A Delsarte–Yudin test of 5 mutually unbiased bases in dimension 4 as a ground state of 1/r² on ℂP³

N = 20 pure states of a system with 4 levels act as classical particles. Unit vectors x and y have the distance r = √(1 − |⟨x,y⟩|²). The energy E sums 1/r² over all 190 pairs, and E₀ is its minimum. The candidate is all 5 mutually unbiased bases that are known to exist here.

Bounds are rounded outwards (lower ones down, upper ones up).

A vector is orthogonal to the 3 others of its basis, and has squared overlap 1/4 with the 16 in other bases.

With t = |⟨x,y⟩|², a pair has f(t) = 1/(1 − t). The zonal polynomials of ℂP³ are P₁ = (4t − 1)/3, P₂ = (15t² − 10t + 1)/6, P₃ = (56t³ − 63t² + 18t − 1)/10, … Decimals are calculated from unrounded values, and then rounded.
t | partners n | f | P₁ | P₂ | P₃
0 | 3 | 1 | −1/3 | 1/6 | −1/10
1/4 | 16 | 4/3 | 0 | −3/32 | 7/160
So E/N = ½ Σ n f = 73/6. The candidate's structure factors S_k = 1 + Σ n P_k are S₁ = 0, S₂ = 0, S₃ = 7/5, so it's a 2-design. Any configuration's S_k are sums of squares, and for h = Σ c_k P_k,
2E/N = 20c₀ − h(1) + Σ n (f − h) + Σ_(k≥1) c_k S_k.
A bound needs h ≤ f and c₁, c₂, … ≥ 0.

Equality needs h to touch f at each of the candidate's values of t, tangentially except at 0. That takes degree 2, which the design's strength covers. The divided differences of f at 0, 1/4, 1/4 are
order 0: 1, 4/3, 4/3
order 1: 4/3, 16/9
order 2: 16/9
Newton's products expand as
t = 1/4 + (3/4) P₁
t(t − 1/4) = 3/80 + (5/16) P₁ + (2/5) P₂
So h = 7/5 + (14/9) P₁ + (32/45) P₂. The slack f − h = (16/9)t(t − 1/4)²/(1 − t) is nonnegative on [0, 1).

Hence E₀/N ≥ (20c₀ − h(1))/2 = (20 × 7/5 − 11/3)/2. Both slack sums vanish exactly on the candidate, so it is a ground state, and 12.16666 ≤ E₀/N ≤ 12.16667. Newton's products have no negative coefficient on P₁, P₂, …, so the proof works for every f with nonnegative derivatives: the candidate is universally optimal in Cohn and Kumar's sense.

Lower degrees give 12.03 (degree 1, contacts at 0.211).